Order of two Bloch levels at Γ in a hexagonal lattice with space group P312

A particle in the infinite continuum has H = −∇² + V, with

V = −0.2 C₁ − 0.1 C₂ − 0.05 C₃
C₁ = cos z
C₂ = sin x − sin y − sin(x − y)
C₃ = cos(2x − y − z) + cos(x − 2y + z) + cos(x + y + z)

The coordinates are the phases bᵢ·r of the cell's reciprocal basis, so ∇² = ∂x² + ∂x∂y + ∂y² + 0.5∂z², with energies in units of ħ²b₁²/2m. Reciprocal vectors G = (h, j, l) have integer entries, and |G|² = h² + hj + j² + 0.5l².

At Bloch vector k = (0, 0, 0), sector A is even under (x, y, z) → (−x + y, −x, z) and (−x + y, y, −z). Sector B is even under (−x + y, −x, z), and odd under (−x + y, y, −z). Bound their lowest levels, E_A and E_B, and Δ = E_B − E_A.

Bounds and percentage ranges are rounded outwards (lower limits down, upper ones up), and each term in a sum's upper bound is rounded up. Percentages, and bounds on Δ for this V, come from the printed numbers.

Term by term V ≥ −(0.2×1 + 0.1×3 + 0.05×3) = −0.65, and subdividing the cell proves V ≥ v = −0.61.

Sector A has symmetrized waves of kinetic energy 0, 0.5, 1, …, of which four are needed.

function | kinetic energy t | mean square
f₁ = 1 | 0 | 1
f₂ = cos z | 0.5 | 1/2
f₃ = sin x − sin y − sin(x − y) | 1 | 3/2
f₄ = cos(2x − y − z) + cos(x − 2y + z) + cos(x + y + z) | 3.5 | 3/2

C₁f₁ = f₂
C₂f₁ = f₃
C₃f₁ = f₄
Vf₁ = −0.2 f₂ − 0.1 f₃ − 0.05 f₄

So f₁ has energy θ = 0, and squared couplings (after normalization) w₂ = 0.2²/2 = 0.02, w₃ = 0.1²×(3/2) = 0.015 and w₄ = 0.05²×(3/2) = 0.00375. W = V − v is nonnegative with mean 0.61 in f₁, so Cauchy–Schwarz gives W ≥ |Wf₁⟩⟨Wf₁|/⟨f₁, Wf₁⟩ (Aronszajn). This rank-one term lifts the lowest level of −∇² + v from −0.61 to at least E, for any E between that and the next level, −0.11, at which Σ w/(t + v − E) ≤ 0.61²/(E + 0.61) − 0.61. At E = −0.2 the left side is 0.02/0.09 + 0.015/0.59 + 0.00375/3.09 ≤ 0.223 + 0.026 + 0.002 = 0.251 and the right is at least 0.297, so E_A ≥ −0.2. V averages 0 in f₂, so f₁ + u f₂ has energy (−0.2 u + 0.25 u²)/(1 + 0.5 u²), and u = 0.37 gives E_A ≤ −0.03.

Sector B starts at t = 0.5, 1.5, 1.5, …, of which five are needed.

function | t | mean square
g₁ = sin z | 0.5 | 1/2
g₂ = [sin x − sin y − sin(x − y)] sin z | 1.5 | 3/4
g₃ = sin 2z | 2 | 1/2
g₄ = sin(2x − y) − sin(x − 2y) − sin(x + y) | 3 | 3/2
g₅ = sin(2x − y − 2z) − sin(x − 2y + 2z) − sin(x + y + 2z) | 5 | 3/2

C₁g₁ = (1/2) g₃
C₂g₁ = g₂
C₃g₁ = (1/2) g₄ − (1/2) g₅
Vg₁ = −0.1 g₂ − 0.1 g₃ − 0.025 g₄ + 0.025 g₅

Here θ = 0.5, and w₂ = 0.1²×(3/2) = 0.015, w₃ = 0.1² = 0.01, w₄ = 0.025²×3 = 0.001875 and w₅ = 0.025²×3 = 0.001875. Now W has mean 0.61, and E = 0.456 lies between −0.11 and 0.89. The sum is 0.015/0.434 + 0.01/0.934 + 0.001875/1.934 + 0.001875/3.934 ≤ 0.0346 + 0.0108 + 0.0010 + 0.0005 = 0.0469, against 0.61²/0.566 − 0.61 ≥ 0.0474, so E_B ≥ 0.456. V averages 0 in g₂, so g₁ + u g₂ has energy (0.5 − 0.3 u + 2.25 u²)/(1 + 1.5 u²), and u = 0.099 gives E_B ≤ 0.486.

So far 0.486 ≤ Δ ≤ 0.686, which already puts A lower. Now let P project on a sector's n functions of least kinetic energy, listed above or not. Ritz's upper bound ignores the rest. Schur's lower bound keeps the couplings to them, but lowers V to −0.61 among them. Aronszajn's lowers W = V + 0.61 ≥ 0 to WP(PWP)⁻¹PW, and also bounds the second level, which Temple's inequality needs.

sector | n | Ritz (upper) | Schur | Aronszajn | Temple | (upper − best lower)/splitting | time
A | 1 | 0.00 | −0.22 | −0.20 | −0.56 | 38% | 3 ms
A | 4 | −0.0507 | −0.0555 | −0.0551 | −0.0640 | 0.83% | 3 ms
A | 10 | −0.0529 | −0.0543 | −0.0543 | −0.0601 | 0.26% | 4 ms
A | 23 | −0.0540588 | −0.0540641 | −0.0540640 | −0.0541223 | 0.00098% | 5 ms
B | 1 | 0.500 | 0.453 | 0.456 | 0.426 | 8.3% | 2 ms
B | 3 | 0.486 | 0.472 | 0.472 | 0.469 | 2.6% | 2 ms
B | 7 | 0.47766 | 0.47705 | 0.47706 | 0.47523 | 0.11% | 2 ms
B | 16 | 0.477147 | 0.477135 | 0.477135 | 0.477076 | 0.0023% | 3 ms

Hence 0.5311938 ≤ Δ ≤ 0.5312110, and A is lower. Among all the levels at this k (uncertified), E_A is band 1 and E_B is band 2.

First-order perturbation theory gives Δ = 0.5. Second order gives 0 − 0.02/0.5 − 0.015/1 − 0.00375/3.5 ≈ −0.0560714 for A, which is provably too low, by about 0.38% of |Δ|. For B it gives 0.5 − 0.015/1 − 0.01/1.5 − 0.001875/2.5 − 0.001875/4.5 ≈ 0.4771667, which is provably too high, by 0.0037% to 0.0060% of |Δ|.

With λV in place of V, the two unrounded second-order sums predict Δ ≈ 0.5 + 0.03324 λ².

λ | predicted | certified Δ
−1 | 0.533 | [0.531, 0.532]
0.25 | 0.502 | [0.502, 0.503]
0.5 | 0.508 | [0.508, 0.509]
1 | 0.533 | [0.531, 0.532]
2 | 0.633 | [0.608, 0.609]
4 | 1.03 | [0.824, 0.825]